Rotational levels of ²⁰⁵Tl¹⁶O up to J = 80

For the ²Σ⁺ state of ²⁰⁵Tl¹⁶O, with electron spin ignored, let ρ = r/(2.035 Å) > 0 be the scaled bond length and z = 1 − 1/ρ. At rotational quantum number J, in cm⁻¹,

H_J = 0.2744(−d²/dρ² + J(J + 1)/ρ²) + V, V = 227100z² − 294000z³ + 86000z⁴ − 832000z⁵ + 5900000z⁶.

The constant B = 0.2744 belongs to the reduced mass 14.837 u. V was fitted to CCSD(T)/def2-TZVPP energies from 1.81 to 2.46 Å (rms error 2 cm⁻¹ about its unrounded minimum) and made to keep a single well outside that range; the rounded numbers define H_J.

Bound the lowest eigenvalue E(J) for J ≤ 80, and the rotational constant B₀ = 0.2744⟨1/ρ²⟩ of the J = 0 state. All claims are about this model, not about experiment.

Bounds, including the coefficients of linear ones, the range of B₀'s percentage change and any figure marked "at least", are rounded outwards (lower ones down, upper ones up). Gaps and percentages come from the printed numbers.

By Sturm's theorem V ≥ 168800z² for all z < 1. The right side is Kratzer's potential, 168800/ρ² − 337600/ρ + 168800. Its 1/ρ² term joins the centrifugal one, leaving a Coulomb problem at any J. With g = 168800/0.2744 = 615160.350 and n = ½ + √(g + (J + ½)²),

E(J) ≥ 168800·(1 − g/n²).

At J = 0, n = 784.821745 and E ≥ 215.0; at J = 80, n = 788.941881 and E ≥ 1971.3. The curve 168000z², also under V and with its own g = 612244.898, gives a lower bound β on the next level when n is raised by 1.

Trial functions ρ^p exp(−bρ) have rational moments. For J = 0 take p = 910 and b = 908, so that (1820 − k)⟨zᵏ⁺¹⟩ = (4 − 2k)⟨zᵏ⟩ + k⟨zᵏ⁻¹⟩ and ⟨z⟩ = 0.00220, ⟨z²⟩ = 0.000552169, ⟨z³⟩ = 2.42×10⁻⁶, ⟨z⁴⟩ = 9.09×10⁻⁷, ⟨z⁵⟩ = 3.32×10⁻⁹ and ⟨z⁶⟩ = 2.49×10⁻⁹. The kinetic energy is 0.2744·908²/1819 = 124.372 and ⟨V⟩ = 125.398 − 0.711 + 0.078 − 0.003 + 0.015. The sum ε, rounded up below, is an upper bound, and with the variance σ² Temple's lower bound is ε − σ²/(β − ε).

J | Kratzer's bound | p | b | ε | σ² | β | Temple's bound
0 | 215.0 | 910 | 908 | 249.15 | 89.4 | 642.3 | 248.92
20 | 330.0 | 909.4 | 907 | 363.91 | 89.4 | 756.8 | 363.67
40 | 663.0 | 906.8 | 903 | 696.57 | 88.9 | 1088.5 | 696.33
60 | 1211.5 | 904 | 898 | 1245.20 | 87.4 | 1634.9 | 1244.97
80 | 1971.3 | 899.1 | 890 | 2006.57 | 86.3 | 2391.7 | 2006.33

At J = 80 the gap between the bounds, relative to the rotational energy 1757, is 2.0% with Kratzer's curve (200 ms) and 0.014% with Temple's (60 ms, given β). Mixing in the powers ρ^(p−2) to ρ^(p+2) gives [2006.50159, 2006.50175], or 9.1×10⁻⁶% (4 ms, given β, p and b), and with ρ^(p−4) to ρ^(p+4) the gap is 5.7×10⁻⁸% (5 ms). Those nine functions give 249.089728 ≤ E(0) ≤ 249.089729, 363.841702 ≤ E(20) ≤ 363.841703, 696.505338 ≤ E(40) ≤ 696.505339, 1245.135559 ≤ E(60) ≤ 1245.135561 and 2006.501720 ≤ E(80) ≤ 2006.501721.

H_J is linear in λ = J(J + 1), so E is a minimum of linear functions and concave in λ. It lies above the chord from λ = 0 to 6480, and below the line given by the J = 0 trial function, whose ⟨1/ρ²⟩ is 1816²/(1820·1819). For all 81 values of J at once,

249.089 + 0.271205λ ≤ E(J) ≤ 249.15 + 0.273346λ.

At J = 40 (λ = 1640) this reads 693.8652 ≤ E ≤ 697.43744. The chord loses 2.6 there, against 34 for Kratzer's curve.

B₀ is the slope at λ = 0, so it lies between the slopes of the chords on either side. The operator is just as well defined for the unphysical λ = ±¼. Thirteen functions give E ≥ 249.021388919 at λ = −¼, E ≤ 249.089728486 at 0 and E ≥ 249.158068010 at ¼, so 0.27335809 ≤ B₀ ≤ 0.27335827. Zero-point motion thus changes the rotational constant of ²⁰⁵Tl¹⁶O by −0.3798% to −0.3796%. Dunham's first-order estimate, with ω = 2√(0.2744·227100) and a₁ = −294000/227100 − 2, is B + 3B²(1 + a₁)/ω = 0.27336184, too high by at least 3.5×10⁻⁶.

Concavity also makes the rigid rotor E(0) + B₀λ an upper bound. Its certified excess, beside the usual centrifugal estimate (0.2744²/227100)λ², is:

J | excess | estimate
20 | [0.058422, 0.058501] | 0.0584857
40 | [0.89165, 0.89196] | 0.891741
60 | [4.44477, 4.44544] | 4.44133
80 | [13.9484, 13.9496] | 13.9220

At J = 80 the estimate is too low by at least 0.026.

Gaps and ratios use the printed bounds unless stated. Intermediate decimals and uncertified values are each rounded from full precision.